Stacking of close-packed layers, with J₁, J₂, J₃, J₄, J₅, K and L

An infinite stack of close-packed layers has each layer in position A, B or C, unlike the one below. Let σᵢ = +1 if the step to layer i is A→B, B→C or C→A, and −1 otherwise. The energy is the sum over i of w = −J₁σᵢ₋₁σᵢ − J₂σᵢ₋₂σᵢ − J₃σᵢ₋₃σᵢ − J₄σᵢ₋₄σᵢ − J₅σᵢ₋₅σᵢ − Kσᵢ₋₄σᵢ₋₃σᵢ₋₁σᵢ − Lσᵢ₋₅σᵢ₋₃σᵢ₋₂σᵢ. Bound the least energy per layer, E₀, over all sequences, for (J₁, J₂, J₃, J₄, J₅, K, L) = (−2, 9, 8, −1, −5, −2, −4), (7, −8, −2, 7, −6, 6, 1) and (2, −1, 2, −2, 2, −2, −1).

Call a layer h if its two neighbours have the same position, and c otherwise. Then σ changes sign exactly at the h layers, so the letters fix every term. A sequence is a walk v → v′ on 16 states, the last four symbols, and w(x) is the cost of appending x. For any function u, u(v′) − u(v) telescopes, so E₀ ≥ min [w + u(v′) − u(v)] over all steps. Any cycle's mean cost is an upper bound, and the best u reaches the minimum mean cycle.

For (−2, 9, 8, −1, −5, −2, −4), no step is cheaper than appending h to hcch, so E₀ ≥ −2 − 9 − 8 + 1 − 5 − 2 − 4 = −29. Howard's policy iteration chooses one step p from each state, at first the cheapest. It keeps the best cycle, reroutes the states that miss it, and solves u(v) = w − (cycle mean) + u(v′) along p. The next round takes the steps of least w + u(v′). The table gives each round's p, after rerouting, and its u.

v | w(c) | w(h) | p₁ | u₁ | p₂ | u₂ | p₃ | u₃
cccc | −3 | 3 | c | 0 | h | 64/3 | h | 0
ccch | 11 | −11 | h | −32 | h | 14 | h | −68/7
cchc | 1 | −1 | h | −44 | h | 10/3 | c | −188/7
cchh | 7 | −7 | h | −24 | h | 62/3 | h | −38/7
chcc | −27 | 27 | c | −42 | c | −18 | c | −242/7
chch | 27 | −27 | h | −46 | h | 0 | h | −166/7
chhc | 1 | −1 | h | −26 | h | 18 | c | −62/7
chhh | −1 | 1 | c | −20 | c | 70/3 | c | −36/7
hccc | −21 | 21 | c | −18 | c | 14/3 | c | −100/7
hcch | 29 | −29 | h | −50 | h | −4 | h | −194/7
hchc | 3 | −3 | h | −46 | h | 4/3 | c | −174/7
hchh | 5 | −5 | h | −22 | h | 68/3 | h | −24/7
hhcc | −9 | 9 | c | −24 | h | 28/3 | c | −116/7
hhch | 9 | −9 | h | −28 | c | 44/3 | c | −64/7
hhhc | −1 | 1 | c | −22 | h | 20 | c | −76/7
hhhh | 1 | −1 | c | −18 | c | 76/3 | c | −22/7

Gaps are relative to the full range of the energy per layer, from the minimum to the maximum mean cycle, 180/7.
Round 1: repeating (c) = 3C gives E₀ ≤ −3. The worst step, cccc → ccch, gives E₀ ≥ 3 − 32 = −29, a gap of 101%.
Round 2: repeating (hhchch) = 6H gives E₀ ≤ −13/3. The worst step, cchc → chcc, gives E₀ ≥ 1 − 18 − 10/3 = −61/3, a gap of 62%.
Round 3: repeating (hhhcccc) = 14H gives E₀ ≤ −47/7. Take u = u₃. Then no excess Δ = w + u(v′) − u(v) + 47/7 is negative:

v | u | Δ(c) | Δ(h)
cccc | 0 | 26/7 | 0
ccch | −68/7 | 4/7 | 0
cchc | −188/7 | 0 | 62/7
cchh | −38/7 | 72/7 | 0
chcc | −242/7 | 0 | 284/7
chch | −166/7 | 228/7 | 0
chhc | −62/7 | 0 | 38/7
chhh | −36/7 | 0 | 68/7
hccc | −100/7 | 0 | 226/7
hcch | −194/7 | 256/7 | 0
hchc | −174/7 | 0 | 34/7
hchh | −24/7 | 44/7 | 0
hhcc | −116/7 | 0 | 32/7
hhch | −64/7 | 0 | 24/7
hhhc | −76/7 | 0 | 66/7
hhhh | −22/7 | 0 | 40/7

Δ vanishes along chhh → hhhc → hhcc → hccc → cccc → ccch → cchh → chhh, which repeats (cccchhh), the polytype 14H with layers ABCABCBCBACBAB, so E₀ = (J₄ + 3J₅ + 5K − J₁ − 3J₂ − J₃ − 3L)/7 = −47/7. No other cycle ties. A cheapest fault, …(cccchhh) cccchcccchhh (cccchhh)…, pays 4/7 on ccch → cchc. Now vary J₂ alone. As E₀ is concave, certificates at the crossings and limits (not shown) prove the whole table.

a ground state | E₀ | range
(ch) = 4H | 3 + J₂ | J₂ ≤ −59/2
(chchh) = 10H | (3J₂ − 44)/5 | −59/2 ≤ J₂ ≤ 5
(cccch) = 10H | (−24 − J₂)/5 | 5 ≤ J₂ ≤ 17/2
(cccchhh) = 14H | (−20 − 3J₂)/7 | 17/2 ≤ J₂ ≤ 31/2
(c) = 3C | 6 − J₂ | J₂ ≥ 31/2

For (7, −8, −2, 7, −6, 6, 1), no step is cheaper than appending c to hchh, so E₀ ≥ −7 − 8 + 2 − 7 − 6 − 6 − 1 = −33.

v | w(c) | w(h) | p₁ | u₁ | p₂ | u₂
cccc | −5 | 5 | h | 13 | h | 22
ccch | −21 | 21 | c | −2 | c | 6
cchc | −7 | 7 | c | 9 | c | 16
cchh | −19 | 19 | c | −14 | c | −10
chcc | 11 | −11 | h | 6 | h | 12
chch | −13 | 13 | c | 0 | h | 0
chhc | 5 | −5 | h | −5 | h | −2
chhh | −7 | 7 | c | 0 | c | 8
hccc | −15 | 15 | c | 8 | c | 18
hcch | −11 | 11 | h | 7 | h | 12
hchc | 7 | −7 | h | 3 | h | 4
hchh | −33 | 33 | c | −28 | c | −24
hhcc | 21 | −21 | h | −4 | h | 2
hhch | −23 | 23 | c | −10 | c | −8
hhhc | −9 | 9 | c | −3 | c | 4
hhhh | 7 | −7 | c | 14 | c | 22

Gaps are relative to the full range, 134/5.
Round 1: repeating (ch) = 4H gives E₀ ≤ −10. The worst step, chch → hchh, gives E₀ ≥ 13 − 28 = −15, a gap of 19%.
Round 2: repeating (hchch) = 10H gives E₀ ≤ −11. Take u = u₂. Then no excess Δ = w + u(v′) − u(v) + 11 is negative:

v | u | Δ(c) | Δ(h)
cccc | 22 | 6 | 0
ccch | 6 | 0 | 16
cchc | 16 | 0 | 2
cchh | −10 | 0 | 48
chcc | 12 | 28 | 0
chch | 0 | 2 | 0
chhc | −2 | 20 | 0
chhh | 8 | 0 | 32
hccc | 18 | 0 | 14
hcch | 12 | 4 | 0
hchc | 4 | 26 | 0
hchh | −24 | 0 | 76
hhcc | 2 | 48 | 0
hhch | −8 | 0 | 18
hhhc | 4 | 0 | 8
hhhh | 22 | 0 | 4

Δ vanishes along hchh → chhc → hhch → hchc → chch → hchh, which repeats (chchh), the polytype 10H with layers ABCBABACAB, so E₀ = (J₁ + 3J₂ − 3J₃ − J₄ + 5J₅ − K − L)/5 = −11. No other cycle ties. A cheapest fault, …(chchh) chchchh (chchh)…, pays 2 on chch → hchc. Now vary J₄ alone.

a ground state | E₀ | range
(ccch) = 8H | (2J₄ − 15)/2 | J₄ ≤ −27/4
(cch) = 6H | (J₄ − 36)/3 | −27/4 ≤ J₄ ≤ 9/2
(chchh) = 10H | (−48 − J₄)/5 | 9/2 ≤ J₄ ≤ 33/4
(ch) = 4H | −3 − J₄ | J₄ ≥ 33/4

For (2, −1, 2, −2, 2, −2, −1), no step is cheaper than appending c to hhhh, so E₀ ≥ −2 − 1 − 2 − 2 − 2 − 2 − 1 = −12.

v | w(c) | w(h) | p₁ | u₁ | p₂ | u₂ | p₃ | u₃ | p₄ | u₄
cccc | 0 | 0 | h | 8/3 | h | 16/5 | h | 16/5 | h | 16/5
ccch | 0 | 0 | c | 0 | h | 0 | h | 0 | h | 0
cchc | 4 | −4 | h | −8/3 | h | 0 | h | 0 | h | 0
cchh | −4 | 4 | c | −16/3 | c | −16/5 | c | −16/5 | c | −16/5
chcc | −6 | 6 | c | −8/3 | c | −8/5 | c | −8/5 | c | −8/5
chch | −2 | 2 | c | −4/3 | c | 4/5 | c | 4/5 | c | 4/5
chhc | −2 | 2 | c | −4 | c | −12/5 | c | −12/5 | c | −12/5
chhh | −6 | 6 | c | −4 | c | 12/5 | c | 4/5 | c | −4/5
hccc | 2 | −2 | h | 2/3 | h | 6/5 | h | 6/5 | h | 6/5
hcch | −2 | 2 | c | −2 | c | 6/5 | c | 6/5 | c | 6/5
hchc | −2 | 2 | c | −2 | c | −2/5 | c | −2/5 | c | −2/5
hchh | 2 | −2 | h | −10/3 | c | 14/5 | c | 14/5 | h | 2/5
hhcc | −8 | 8 | c | −14/3 | c | −18/5 | c | −18/5 | c | −18/5
hhch | 0 | 0 | c | 2/3 | h | 6 | c | 14/5 | c | 14/5
hhhc | 4 | −4 | h | −2/3 | h | 26/5 | c | 18/5 | h | 2
hhhh | −12 | 12 | c | −10 | c | −18/5 | c | −26/5 | c | −34/5

Gaps are relative to the full range, 76/5.
Round 1: repeating (chccch) = 18R gives E₀ ≤ −8/3. The worst step, ccch → cchh, gives E₀ ≥ −16/3, a gap of 18%.
Round 2: repeating (hccch) = 5H gives E₀ ≤ −16/5. The worst step, hhch → hchc, gives E₀ ≥ −2/5 − 6 = −32/5, a gap of 21%.
Round 3: repeating (hccch) = 5H gives E₀ ≤ −16/5. The worst step, hhhc → hhch, gives E₀ ≥ −4 + 14/5 − 18/5 = −24/5, a gap of 11%.
Round 4: repeating (hccch) = 5H gives E₀ ≤ −16/5. Take u = u₄. Then no excess Δ = w + u(v′) − u(v) + 16/5 is negative:

v | u | Δ(c) | Δ(h)
cccc | 16/5 | 16/5 | 0
ccch | 0 | 16/5 | 0
cchc | 0 | 28/5 | 0
cchh | −16/5 | 0 | 48/5
chcc | −8/5 | 0 | 12
chch | 4/5 | 0 | 24/5
chhc | −12/5 | 0 | 52/5
chhh | −4/5 | 0 | 16/5
hccc | 6/5 | 36/5 | 0
hcch | 6/5 | 0 | 4/5
hchc | −2/5 | 0 | 32/5
hchh | 2/5 | 12/5 | 0
hhcc | −18/5 | 0 | 16
hhch | 14/5 | 0 | 4/5
hhhc | 2 | 8/5 | 0
hhhh | −34/5 | 0 | 76/5

Δ vanishes along cchh → chhc → hhcc → hccc → ccch → cchh, which repeats (ccchh), the polytype 5H with layers ABCAB, so E₀ = (3K − J₁ − J₂ − J₃ − J₄ − 5J₅ − L)/5 = −16/5. No other cycle ties. A cheapest fault, …(ccchh) ccchchccchh (ccchh)…, pays 16/5 on ccch → cchc. Now vary J₂ alone.

a ground state | E₀ | range
(ch) = 4H | 1 + J₂ | J₂ ≤ −5
(ccchch) = 18R | (J₂ − 7)/3 | −5 ≤ J₂ ≤ −2
(ccchh) = 5H | (−17 − J₂)/5 | −2 ≤ J₂ ≤ 3
(c) = 3C | −1 − J₂ | J₂ ≥ 3